Ground-state phase diagram of the 3-state Potts model on the centred square lattice

The infinite centred square lattice consists of the integer points (x, y), of type A where x + y is even and B where it is odd, with metric R² = x² + y². Each site has one of 3 colours s, and H = Σ J δ(sᵢ, sⱼ), counting each pair once, with couplings labelled by symmetry class.

class | R² | example | pairs per site
1 | 1 | (0,0) to (1,0), A–B | 2
2 | 2 | (0,0) to (1,1), A–A | 1
3 | 4 | (0,0) to (2,0), A–A | 1

Bound the ground-state energy per site, E₀, for all real J₁, J₂ and J₃.

With spatial averages P = ⟨δ(sᵢ, sⱼ)⟩, the energy per site is E = 2J₁P₁ + J₂P₂ + J₃P₃. An inequality that holds in every state of a small cluster can be averaged over all the cluster's symmetry images. That makes it a linear constraint on these moments in any configuration, periodic or not. Below, a, b, c, … are the values on a cluster's sites, in order, and brackets give the classes of their pairs.

On the straight row a (0,0), b (1,0), c (2,0) [ab, bc in class 1; ac in 3], weights 1, −1, 1 give ⟨Σ N²⟩ = 3 − 4P₁ + 2P₃ ≥ 1, or L₁ = 1 − 2P₁ + P₃ ≥ 0. Here N is the total weight of the sites of one colour, and 3 integers with a given sum have the least Σ N² when as equal as possible.
On the right triangle a (0,0), b (1,0), c (1,1) [ab, bc in 1; ac in 2], weights 1, −1, 1 give ⟨Σ N²⟩ = 3 − 4P₁ + 2P₂ ≥ 1, or L₂ = 1 − 2P₁ + P₂ ≥ 0.
On (0,0), (2,0), (1,1) [ac, bc in 2; ab in 3], weights 1, 1, −1 give ⟨Σ N²⟩ = 3 − 4P₂ + 2P₃ ≥ 1, or L₃ = 1 − 2P₂ + P₃ ≥ 0.
On the square a (1,−1), b (0,0), c (2,0), d (1,1) [ab, ac, bd, cd in 2; ad, bc in 3], unit weights give ⟨Σ N²⟩ = 4 + 8P₂ + 4P₃ ≥ 4+1+1, or L₄ = −1 + 4P₂ + 2P₃ ≥ 0.
On the centred square a (1,−1), b (0,0), c (1,0), d (2,0), e (1,1) [ac, bc, cd, ce in 1; ab, ad, be, de in 2; ae, bd in 3], unit weights give ⟨Σ N²⟩ = 5 + 8P₁ + 8P₂ + 4P₃ ≥ 4+4+1, or L₅ = −1 + 2P₁ + 2P₂ + P₃ ≥ 0.
On the sites of L₅, weights 1, 1, −2, 1, 1 give ⟨Σ N²⟩ = 8 − 16P₁ + 8P₂ + 4P₃ ≥ 1+1, or L₆ = 3 − 8P₁ + 4P₂ + 2P₃ ≥ 0.

These, with the obvious P₁ ≥ 0, P₂ ≥ 0, P₃ ≥ 0 and 1 − P₃ ≥ 0, enclose a polytope with 11 vertices. As E is linear, its least value at a vertex bounds E₀ from below.

vertex | k with Lₖ = 0 | P₁ | P₂ | P₃ | E
I | 1, 2, 3 | 1 | 1 | 1 | 2J₁ + J₂ + J₃
II | 3 | 0 | 1 | 1 | J₂ + J₃
III | 1, 3 | 1/2 | 1/2 | 0 | (2J₁ + J₂)/2
IV | 2 | 1/2 | 0 | 1 | J₁ + J₃
V | 3, 5 | 0 | 1/2 | 0 | J₂/2
VI | 5 | 0 | 0 | 1 | J₃
VII | 2, 4, 6 | 1/2 | 0 | 1/2 | (2J₁ + J₃)/2
VIII | 4, 5 | 1/4 | 0 | 1/2 | (J₁ + J₃)/2
IX | 1, 2, 6 | 3/4 | 1/2 | 1/2 | (3J₁ + J₂ + J₃)/2
X | 1, 4, 6 | 1/2 | 1/4 | 0 | (4J₁ + J₂)/4
XI | 4, 5 | 1/4 | 1/4 | 0 | (2J₁ + J₂)/4

Periodic structures realize these:
I: colour 1 everywhere.
II: colour 1 on type A and colour 2 on type B.
III: colour 1 where x − y ≡ 0 mod 4; otherwise colour 2 (4-site cell).
IV: colour 1 at (0,0); otherwise colour 2, with periods (2,0), (0,2) (4-site √2×√2 cell).
V: colour 1 where x − y ≡ 0 mod 4; colour 2 for 2; otherwise colour 3 (4-site cell).
VI: colour 1 at (0,0); colour 2 at (1,1); otherwise colour 3, with periods (2,0), (0,2) (4-site √2×√2 cell).
VII: colour 1 where y ≡ 0 mod 3; colour 2 for 1; otherwise colour 3 (6-site cell).
VIII: colour 1 where 3x + y ≡ 0 mod 6; colour 2 for 4, 5; otherwise colour 3 (6-site cell).
IX: colour 1 at (0,0); otherwise colour 2, with periods (2,2), (2,−2) (8-site 2×2 cell).
X: colour 1 at (0,0); colour 2 at (1,3); otherwise colour 3, with periods (2,2), (2,−2) (8-site 2×2 cell).
XI: colour 1 at (0,0); colour 2 at (0,2), (1,3); otherwise colour 3, with periods (2,2), (2,−2) (8-site 2×2 cell).

As all 11 are realized, the bound is always exact. A realized vertex is a ground state wherever no adjacent vertex (in brackets) is lower, for example:
V: J₂ + 2J₃ ≥ 0 (II), J₁ ≥ 0 (III), 2J₃ ≥ J₂ (VI), 2J₁ ≥ J₂ (XI).
VI: J₂ ≥ 0 (II), J₁ ≥ 0 (IV), J₂ ≥ 2J₃ (V), J₁ ≥ J₃ (VIII).
VII: J₃ ≥ 0 (IV), J₁ ≤ 0 (VIII), J₁ + J₂ ≥ 0 (IX), J₂ ≥ 2J₃ (X).
VIII: J₃ ≥ J₁ (VI), J₁ ≥ 0 (VII), J₂ ≥ 2J₃ (XI).
IX: J₁ + J₂ + J₃ ≥ 0 (I), J₁ + J₂ ≤ 0 (VII), 2J₁ + J₂ + 2J₃ ≤ 0 (X).
X: J₂ ≥ 0 (III), 2J₃ ≥ J₂ (VII), 2J₁ + J₂ + 2J₃ ≥ 0 (IX), J₁ ≤ 0 (XI).
XI: J₂ ≥ 2J₁ (V), 2J₃ ≥ J₂ (VIII), J₁ ≥ 0 (X).

The last table starts from the box in which each moment has its own range, and admits the Lₖ by cluster size. It counts the region's vertices and those that a structure realizes. The searches whose results were kept took 0.3 s.

inequalities | vertices | realized | relative volume
none | 8 | 3 | 2.26
up to 3 sites | 8 | 6 | 1.13
up to 4 sites | 11 | 8 | 1.05
up to 5 sites | 11 | 11 | 1.00